Ising model on the square lattice, with J₁, J₂, J₃, J₄, J₅ and h

The infinite square lattice consists of the integer points (x, y), with metric R² = x² + y². Each site has a spin σ = ±1, and H = Σ J σᵢσⱼ − Σ h σᵢ, counting each pair once, with couplings labelled by symmetry class.

class | R² | example | pairs per site
1 | 1 | (0,0) to (1,0) | 2
2 | 2 | (0,0) to (1,1) | 2
3 | 4 | (0,0) to (2,0) | 2
4 | 5 | (0,0) to (2,1) | 4
5 | 8 | (0,0) to (2,2) | 2

Bound the ground-state energy per site, E₀, for (J₁, J₂, J₃, J₄, J₅, h) = (8, 4, −1, 1, 1, 23), (4, 3, 2, 1, −1, 11), (10, 1, 4, 1, 2, 67) and (4, 1, 1, 1, 1, 35).

With spatial averages M = ⟨σ⟩ and C = ⟨σᵢσⱼ⟩, the energy per site is E = 2J₁C₁ + 2J₂C₂ + 2J₃C₃ + 4J₄C₄ + 2J₅C₅ − hM. An inequality that holds in every state of a small cluster can be averaged over all the cluster's symmetry images. That makes it a linear constraint on these moments in any configuration, periodic or not. Below, a, b, c, … are the values on a cluster's sites, in order, and brackets give the classes of their pairs. Each step adds a constraint that the last optimum violates, and minimizes E again. The steps were picked from a wider search, with the final certificate known.

For (8, 4, −1, 1, 1, 23), E = −23M + 16C₁ + 8C₂ − 2C₃ + 4C₄ + 2C₅. Term by term, E ≥ −55 at the moments (M, C₁, C₂, C₃, C₄, C₅) = (1, −1, −1, 1, −1, −1).
On the pair a (0,0), b (1,0) [in class 1], L₁ = ⟨(1−a)(1−b)⟩ = 1 − 2M + C₁ ≥ 0. It was −2 at the last optimum; now linear programming gives E ≥ −32 at (0, −1, −1, 1, −1, −1).
On the right triangle a (0,0), b (1,0), c (0,1) [ab, ac in class 1; bc in 2], ⟨(a+b+c)²⟩ = 3 + 4C₁ + 2C₂ ≥ 1, as the sum is odd, so L₂ = 1 + 2C₁ + C₂ ≥ 0. It was −2; now E ≥ −55/2 at (1/2, 0, −1, 1, −1, −1).
On (0,0), (2,1) [in class 4], L₃ = ⟨(1−a)(1−b)⟩ = 1 − 2M + C₄ ≥ 0. It was −1; now E ≥ −47/2 at (1/2, 0, −1, 1, 0, −1).
On (0,0), (1,1) [in class 2], L₄ = ⟨(1−a)(1−b)⟩ = 1 − 2M + C₂ ≥ 0. It was −1; now E ≥ −21 at (1/3, −1/3, −1/3, 1, −1/3, −1).
On (0,0), (2,2) [in class 5], L₅ = ⟨(1−a)(1−b)⟩ = 1 − 2M + C₅ ≥ 0. It was −2/3; now E ≥ −59/3 at (1/3, −1/3, −1/3, 1, −1/3, −1/3).
On (0,0), (2,0), (0,2) [ab, ac in 3; bc in 5], (b+c−a)² ≥ 1 gives L₆ = 1 − 2C₃ + C₅ ≥ 0. It was −4/3; now E ≥ −55/3 at (1/3, −1/3, −1/3, 1/3, −1/3, −1/3).
On the square a (0,0), b (1,0), c (0,1), d (1,1) [ab, ac, bd, cd in 1; ad, bc in 2], ⟨(a+b+c+d−1)²⟩ = 5 − 8M + 8C₁ + 4C₂ ≥ 1, so L₇ = 1 − 2M + 2C₁ + C₂ ≥ 0. It was −2/3; now E ≥ −14 at (0, −1, 1, 0, −1, −1).
On a (0,0), b (1,0), c (0,1), d (2,2) [ab, ac in 1; bc in 2; bd, cd in 4; ad in 5], ⟨(a+b+c+d−1)²⟩ = 5 − 8M + 4C₁ + 2C₂ + 4C₄ + 2C₅ ≥ 1, so L₈ = 2 − 4M + 2C₁ + C₂ + 2C₄ + C₅ ≥ 0. It was −2; now E ≥ −25/2 at (1/2, 0, 0, 1/2, 0, 0).
On a (1,0), b (2,0), c (0,1), d (1,1), e (0,2) [ab, ad, cd, ce in 1; ac, bd, de in 2; ae, bc in 4; be in 5], ⟨(a+b+c+d+e−2)²⟩ = 9 − 20M + 8C₁ + 6C₂ + 4C₄ + 2C₅ ≥ 1, so L₉ = 4 − 10M + 4C₁ + 3C₂ + 2C₄ + C₅ ≥ 0. It was −1; now E ≥ −37/3 at (1/3, −1/3, 1/3, 2/3, −1/3, 1/3).
The certificate is E + 37/3 = (1/3)L₁ + 2L₃ + L₆ + (20/3)L₇ + (5/6)L₈ + (1/6)L₉, in which no term is negative. From above, a search of periodic cells suggests σ = −1 only where 3x + y ≡ 0, 2 mod 6 (6-site cell). Per cell 8 of 12, 4 of 12, 2 of 12, 16 of 24 and 4 of 12 pairs are antiparallel, which matches the optimum, so E₀ = −37/3.
Relative to the ordering energy (a uniformly random configuration’s energy minus this one’s), 37/3, the gap went 346%, 159%, 123%, 91%, 70%, 59%, 49%, 14%, 1.4%, 0, and dropping one constraint reopens it to 1.4% (L₁), 5.4% (L₃), 5.4% (L₆), 22% (L₇), 14% (L₈) or 1.4% (L₉). For general couplings the multipliers are (2J₁ − 8J₂ + 2J₃ − 8J₄ + 4J₅ + h)/3 on L₁, 4J₄ − 2J₃ − 4J₅ on L₃, −J₃ on L₆, (4J₁ + 2J₂ − 5J₃ + 8J₄ − 10J₅ − h)/3 on L₇, (4J₁ − 4J₂ + 4J₃ + 8J₄ + 8J₅ − h)/6 on L₈ and (4J₂ + 2J₃ + 4J₅ + h − 4J₁ − 8J₄)/6 on L₉. Varying h alone, the proof holds for 22 ≤ h ≤ 28. Below 22 the structure is beaten by σ = −1 only where x + y ≡ 0 mod 2 (2-site √2×√2 cell), with moments (0, −1, 1, 1, −1, 1). Above 28 it is beaten by σ = −1 only at (0,0), with periods (2,0), (0,2) (4-site 2×2 cell), with moments (1/2, 0, 0, 1, 0, 1).

For (4, 3, 2, 1, −1, 11), E = −11M + 8C₁ + 6C₂ + 4C₃ + 4C₄ − 2C₅. With L₁ to L₉, E ≥ −16 at (0, 0, −1, −1, −1, 1).
On (0,0), (2,0), (1,1) [ac, bc in 2; ab in 3], (a+b+c)² ≥ 1 gives L₁₀ = 1 + 2C₂ + C₃ ≥ 0. It was −2; now E ≥ −14 at (0, −1/2, 0, −1, −1, 1).
On (0,0), (2,0), (1,2) [ab in 3; ac, bc in 4], (a+b+c)² ≥ 1 gives L₁₁ = 1 + C₃ + 2C₄ ≥ 0. It was −2; now E ≥ −23/2 at (1/2, 0, 0, −1, 0, 1).
On a (0,0), b (1,0), c (2,0), d (0,1), e (2,1), f (1,2) [ab, ad, bc, ce in 1; bd, be, df, ef in 2; ac, bf, de in 3; ae, af, cd, cf in 4], ⟨(a+b+c+d+e+f−1)²⟩ = 7 − 12M + 8C₁ + 8C₂ + 6C₃ + 8C₄ ≥ 1, so L₁₂ = 3 − 6M + 4C₁ + 4C₂ + 3C₃ + 4C₄ ≥ 0. It was −3; now E ≥ −17/2 at (1/2, 0, 0, −1, 3/4, 1).
On (0,0), (2,0) [in class 3], L₁₃ = ⟨(1−a)(1−b)⟩ = 1 − 2M + C₃ ≥ 0. It was −1; now E ≥ −8 at (0, −1, 1, −1, 0, 1).
On (0,0), (1,0), (2,2) [ab in 1; bc in 4; ac in 5], (a+b−c)² ≥ 1 gives L₁₄ = 1 + C₁ − C₄ − C₅ ≥ 0. It was −1; now E ≥ −15/2 at (1/2, 0, 0, 0, 0, 1).
On a (0,0), b (1,0), c (2,0), d (0,1), e (1,1), f (2,1), g (1,2) [ab, ad, bc, be, cf, de, ef, eg in 1; ae, bd, bf, ce, dg, fg in 2; ac, bg, df in 3; af, ag, cd, cg in 4], ⟨(a+b+c+d+e+f+g−2)²⟩ = 11 − 28M + 16C₁ + 12C₂ + 6C₃ + 8C₄ ≥ 1, so L₁₅ = 5 − 14M + 8C₁ + 6C₂ + 3C₃ + 4C₄ ≥ 0. It was −2; now E ≥ −27/4 at (1/4, −1/4, 1/2, −1/2, −1/4, 1).
The certificate is E + 27/4 = (15/16)L₁₂ + (1/16)L₁₃ + (5/4)L₁₄ + (3/8)L₁₅ + (3/4)(1 − C₅). Take σ = −1 only at (0,0), (1,2), (1,3), with periods (2,2), (2,−2) (8-site 2√2×2√2 cell). Per cell 8 of 16, 8 of 16, 12 of 16, 16 of 32 and 0 of 16 pairs are antiparallel, and the moments are (1/4, 0, 0, −1/2, 0, 1), so E₀ = −27/4.
Relative to the ordering energy, 27/4, the gap went 137%, 107%, 70%, 26%, 19%, 11%, 0, and dropping one constraint reopens it to 15% (L₁₂), 0.74% (L₁₃), 19% (L₁₄) or 11% (L₁₅). The simpler choice of σ = −1 only where x − y ≡ 0, 1 mod 4 (4-site cell) has moments (0, 0, 0, −1, 0, 1), so the certificate's nonzero term is L₁₅ = 2, and it lies (3/8)·2 = 3/4 above the lower bound.

For (10, 1, 4, 1, 2, 67), E = −67M + 20C₁ + 2C₂ + 8C₃ + 4C₄ + 4C₅. With L₁ to L₁₅, E ≥ −197/6 at (1/2, 0, 1/3, 0, 0, 0).
On a (0,0), b (2,0), c (0,1), d (1,1), e (2,1), f (0,2), g (2,2) [ac, be, cd, cf, de, eg in 1; ad, bd, df, dg in 2; ab, af, bg, ce, fg in 3; ae, bc, cg, ef in 4; ag, bf in 5], ⟨(a+b+c+d+e+f+g−4)²⟩ = 23 − 56M + 12C₁ + 8C₂ + 10C₃ + 8C₄ + 4C₅ ≥ 1, so L₁₆ = 11 − 28M + 6C₁ + 4C₂ + 5C₃ + 4C₄ + 2C₅ ≥ 0. It was −5/3; now E ≥ −97/3 at (1/3, −1/3, 1, −1/3, −1/3, −1/3).
On the centred square a (0,0), b (2,0), c (1,1), d (0,2), e (2,2) [ac, bc, cd, ce in 2; ab, ad, be, de in 3; ae, bd in 5], ⟨(a+b−c+d+e−2)²⟩ = 9 − 12M − 8C₂ + 8C₃ + 4C₅ ≥ 1, so L₁₇ = 2 − 3M − 2C₂ + 2C₃ + C₅ ≥ 0. It was −2; now E ≥ −95/3 at (2/3, 1/3, 1/2, 1/3, 1/3, 1/3).
On a (0,0), b (1,0), c (2,0), d (0,1), e (2,1), f (0,2), g (1,2), k (2,2) [ab, ad, bc, ce, df, ek, fg, gk in 1; bd, be, dg, eg in 2; ac, af, bg, ck, de, fk in 3; ae, ag, bf, bk, cd, cg, dk, ef in 4; ak, cf in 5], ⟨(a+b+c+d+e+f+g+k−5)²⟩ = 33 − 80M + 16C₁ + 8C₂ + 12C₃ + 16C₄ + 4C₅ ≥ 1, so L₁₈ = 8 − 20M + 4C₁ + 2C₂ + 3C₃ + 4C₄ + C₅ ≥ 0. It was −1/3; now E ≥ −157/5 at (3/5, 1/5, 2/5, 1/5, 2/5, 1/5).
The certificate is E + 157/5 = (78/5)L₁ + (13/5)L₅ + (21/5)L₁₃ + (1/5)L₁₆ + (1/5)L₁₇ + (4/5)L₁₈. Take σ = −1 only at (0,0), (3,0), (2,1), (1,3), with periods (4,−2), (2,4) (20-site 2√5×2√5 cell). Per cell 16 of 40, 12 of 40, 16 of 40, 24 of 80 and 16 of 40 pairs are antiparallel, which matches the optimum, so E₀ = −157/5.
Relative to the ordering energy, 157/5, the gap went 4.6%, 3.0%, 0.85%, 0, and dropping one constraint reopens it to 21% (L₁), 2.6% (L₅), 1.9% (L₁₃), 0.50% (L₁₆), 1.1% (L₁₇) or 0.85% (L₁₈). As M = 3/5 − (2/5)L₁ − (2/5)L₅ − (4/5)L₁₃ + (1/5)L₁₆ + (1/5)L₁₇ − (1/5)L₁₈, any configuration within ε of E₀ has 3/5 − (1/4)ε ≤ M ≤ 3/5 + ε.

For (4, 1, 1, 1, 1, 35), E = −35M + 8C₁ + 2C₂ + 2C₃ + 4C₄ + 2C₅. With L₁ to L₁₈, E ≥ −69/4 at (3/4, 1/2, 1/2, 1/2, 1/2, 1/2).
On a (0,0), b (1,0), c (2,0), d (0,1), e (1,1), f (2,1), g (0,2), k (1,2), l (2,2) [ab, ad, bc, be, cf, de, dg, ef, ek, fl, gk, kl in 1; ae, bd, bf, ce, dk, eg, el, fk in 2; ac, ag, bk, cl, df, gl in 3; af, ak, bg, bl, cd, ck, dl, fg in 4; al, cg in 5], ⟨(a+b+c+d+e+f+g+k+l−6)²⟩ = 45 − 108M + 24C₁ + 16C₂ + 12C₃ + 16C₄ + 4C₅ ≥ 1, so L₁₉ = 11 − 27M + 6C₁ + 4C₂ + 3C₃ + 4C₄ + C₅ ≥ 0. It was −1/4; now E ≥ −155/9 at (7/9, 5/9, 5/9, 5/9, 5/9, 5/9).
The certificate is E + 155/9 = (22/3)L₁ + (32/9)L₃ + (14/9)L₄ + (17/9)L₅ + (5/3)L₁₃ + (1/9)L₁₉. Take σ = −1 only at (0,0), with periods (3,0), (0,3) (9-site 3×3 cell). Per cell 4 of 18, 4 of 18, 4 of 18, 8 of 36 and 4 of 18 pairs are antiparallel, which matches the optimum, so E₀ = −155/9.
Relative to the ordering energy, 155/9, the gap went 0.16%, 0, and dropping one constraint reopens it to 10% (L₁), 10% (L₃), 4.5% (L₄), 2.9% (L₅), 0.92% (L₁₃) or 0.16% (L₁₉). For general couplings the multipliers are (2h − 2J₁ − 8J₂ − 8J₃ − 16J₄ − 8J₅)/3 on L₁, (4J₄ + 4h − 16J₁ − 16J₂ − 16J₃ − 16J₅)/9 on L₃, (2J₂ + 4h − 16J₁ − 16J₃ − 32J₄ − 16J₅)/9 on L₄, (14J₅ + h − 4J₁ − 4J₂ − 4J₃ − 8J₄)/9 on L₅, (2J₃ + h − 4J₁ − 4J₂ − 8J₄ − 4J₅)/3 on L₁₃ and (4J₁ + 4J₂ + 4J₃ + 8J₄ + 4J₅ − h)/9 on L₁₉. Varying h alone, the proof holds for 63/2 ≤ h ≤ 36. Below 63/2 the structure is beaten by σ = −1 only where 4x − y ≡ 0, 3 mod 14 (14-site cell), with moments (5/7, 3/7, 4/7, 3/7, 3/7, 3/7). Above 36 it is beaten by σ = +1 everywhere, with moments (1, 1, 1, 1, 1, 1).

The searches whose results were kept took 0.9 s.